Second-order bounds on the dipole moment μ_z of BCl₂

BCl₂ lies in the yz plane, with z pointing from B along the bisector of its two equal bonds. It has B–Cl = 1.74 Å and ∠ClBCl = 125°. Ĥ is the Coulomb Hamiltonian of 17 electrons (22 more are frozen) in 11 orbitals: 6a₁² 5b₂² 7a₁² 6b₂² 8a₁² 2b₁² 2a₂² 7b₂² 9a₁¹ of Hartree–Fock (ROHF) in cc-pVDZ, and the lowest 2 of the 3 virtual combinations closest to the STO-3G space. Its rounded integrals define a finite-basis problem, not the continuum one. Energies are in Eh, with totals counted from E(ROHF) = −943.713 Eh. The spin-averaged Fock levels are 6a₁ −1.155 (84% on Cl), 5b₂ −1.118 (88% on Cl), 7a₁ −0.677 (74% on Cl), 6b₂ −0.587 (78% on Cl), 8a₁ −0.529 (92% on Cl), 2b₁ −0.528 (86% on Cl), 2a₂ −0.481 (100% on Cl), 7b₂ −0.472 (100% on Cl), 9a₁ −0.141 (89% on B), 3b₁ 0.171 (86% on B) and 10a₁ 0.387 (62% on B). Percentages are uncertified weights of orbitals on sets of like atoms and, below, of vectors in excitations i → a of the ROHF determinant (only the largest are listed).

ψ is the lowest of 1391 ²A₁ states (in C₂v), and A is the dipole moment μ_z, Σqz over all charges q, about the centre of nuclear charge (in D). Operators are projected on these states. Enclose ⟨A⟩ in ψ with a width quadratic in the error of the trial states φ: Ritz vectors in the Hartree–Fock determinant's Krylov spaces. A sharp floor under the second level may be used. Bounds are rounded outwards. Widths are taken from the printed bounds; other table entries, intermediate steps and diagnostics use unrounded values.

As exceptions, shares of the width and ratios quoted in the text come from the printed numbers. The bound s on the sine of φ's angle to ψ is rounded up.

The one-electron matrix of A has the rounded eigenvalues −2.95, −2.78, −0.63, −0.49, −0.37, 0.19, 1.13, 1.81, 2.12, 3.36, 6.39, and the frozen electrons add −3.17. Filling the unrounded ones from either end with 9 up spins and 8 down spins gives A₋ = −9.3 ≤ A ≤ A₊ = 24.5. The second ²A₁ level (75% 8a₁ → 9a₁), rounded down, is β = 0.304. A verified Cholesky factorization of Ĥ − β plus a rank-one term proves that only ψ lies below it (this step needs the whole matrix, and is not timed below). Let E and a be the means in φ, r = (Ĥ − E)φ, σ = ‖r‖ and f = (A − a)φ. By Temple and Eckart, the sine of φ's angle to ψ is at most s = σ/√(σ² + (β − E)²).

For x ⊥ φ, subtracting [Ĥ, |x⟩⟨φ| − |φ⟩⟨x|] from A leaves ⟨A⟩ unchanged since ψ is an eigenstate (the hypervirial theorem). In φ, the mean becomes a′ = a − 2⟨r, x⟩ and the spread ρ = ‖f − Kx‖, where K is Ĥ − E projected off φ. Splitting ψ along and across φ then puts ⟨A⟩ between a′ ∓ 2sρ + s²(A∓ − a′ ∓ 2σ‖x‖), and solving Kx ≈ f removes the term linear in s.

Krylov 6 has E = −0.0237 and σ = 0.01429, so s = 0.01429/√(0.01429² + 0.3277²) ≈ 0.0436. It has a = 0.0460, ‖f‖ = 2.971 and ⟨r, f⟩ = −0.00658. On f, K has mean 0.51885 and root mean square 0.54600, so the best multiple is x = (0.51885/0.54600²) f = 1.74 f, with ρ = 2.971×√(1 − (0.51885/0.54600)²) ≈ 0.925. With x minimizing ρ among m vectors f, Kf, …:
m | ms | ρ | ‖x‖ | a′ | 2sρ | lower | upper
0 | – | 2.97 | 0 | 0.0460 | 0.259 | −0.24 | 0.36
1 | 3 | 0.925 | 5.17 | 0.0689 | 0.0806 | −0.03 | 0.20
2 | 8 | 0.725 | 5.49 | 0.0728 | 0.0631 | −0.01 | 0.19
4 | 14 | 0.262 | 6.13 | 0.0773 | 0.0228 | 0.03 | 0.15
8 | 21 | 0.0479 | 6.32 | 0.0811 | 0.00418 | 0.058 | 0.132
16 | 31 | 0.00118 | 6.34 | 0.0812 | 0.000103 | 0.062 | 0.128
32 | 47 | 4.16×10⁻⁷ | 6.34 | 0.0811 | 3.63×10⁻⁸ | 0.063 | 0.128

At m = 8 the bounds are 0.0811 − 0.00418 − 0.00190×(9.38 + 0.18) and 0.0811 + 0.00418 + 0.00190×(24.42 + 0.18). The two terms in ρ are then 11% of the width, against 86% at m = 0. The last x is 36% 8a₁ → 9a₁, 29% 2b₁ → 3b₁ and 26% 7a₁ → 9a₁, and its largest contributions to a′ − a are 0.024 (2b₁ → 3b₁), 0.014 (8a₁ → 9a₁) and 0.0066 (7a₁ → 9a₁).

Diagonalization gives 0.08160, from which these errors are counted. Each row uses the first m within 15% of its best width, and the last column divides its width by 0.258, the distance from ROHF's −0.176 to the uncertified true 0.082 (A₋ or A₊ marks a bound no better than that):
φ | dimension | σ | s | error of a | of the last a′ | width at m = 0 | m used | lower | upper | relative width
ROHF | 1 | 0.180 | 0.509 | −0.26 | −0.010 | 16 | 4 | −4 | 8 | 47
Krylov 2 | 2 | 0.0699 | 0.211 | −0.22 | −0.0033 | 4.0 | 8 | −0.5 | 1.3 | 7.0
Krylov 4 | 4 | 0.0293 | 0.0891 | −0.12 | −0.0025 | 1.4 | 8 | −0.01 | 0.29 | 1.2
Krylov 6 | 6 | 0.0143 | 0.0436 | −0.036 | −0.00045 | 0.60 | 8 | 0.058 | 0.132 | 0.29
Krylov 8 | 8 | 0.00543 | 0.0166 | −0.0025 | −3.2×10⁻⁵ | 0.22 | 16 | 0.0789 | 0.0884 | 0.037
Krylov 12 | 12 | 0.000612 | 0.00187 | 0.0012 | −8.9×10⁻⁷ | 0.024 | 16 | 0.08156 | 0.08169 | 0.00050

From Krylov 2 to Krylov 12, s falls 110-fold, the plain width 170-fold and the corrected one 14000-fold. The ROHF value, −0.176361, is first excluded by Krylov 4, and Krylov 12 proves that correlation in this space raises ⟨A⟩ by 0.25792 to 0.25806 D. ⟨A⟩ is positive, as Krylov 6 is the first to prove; ROHF has it wrong. Of the uncertified shift, 0.258, changes of occupation (chiefly 7a₁ −0.011, 6b₂ −0.004, 2b₁ −0.011, 3b₁ +0.021 and 10a₁ +0.017) supply 0.081. The other 0.177 is off-diagonal, A_pq times the density matrix, with its largest terms from 2b₁–3b₁ (2×1.24×0.0496 ≈ 0.12) and 8a₁–9a₁ (2×1.48×0.0152 ≈ 0.045).

Changing ∠ClBCl from 125°, with new orbitals, Krylov 12 gives:
∠ClBCl | ROHF | range | s | m | ρ | a′ | lower | upper
120° | −0.31 | [−9.4, 25.7] | 0.0019 | 16 | 0.0010 | −0.03079 | −0.03083 | −0.03069
140° | 0.21 | [−8.9, 20.8] | 0.0026 | 16 | 0.00078 | 0.39691 | 0.39684 | 0.39704
160° | 0.64 | [−10.3, 16.5] | 0.0041 | 16 | 0.0013 | 0.72072 | 0.72052 | 0.72100

So ⟨A⟩ rises at each step from 120° to 160°, and it has opposite signs at 120° and 125°.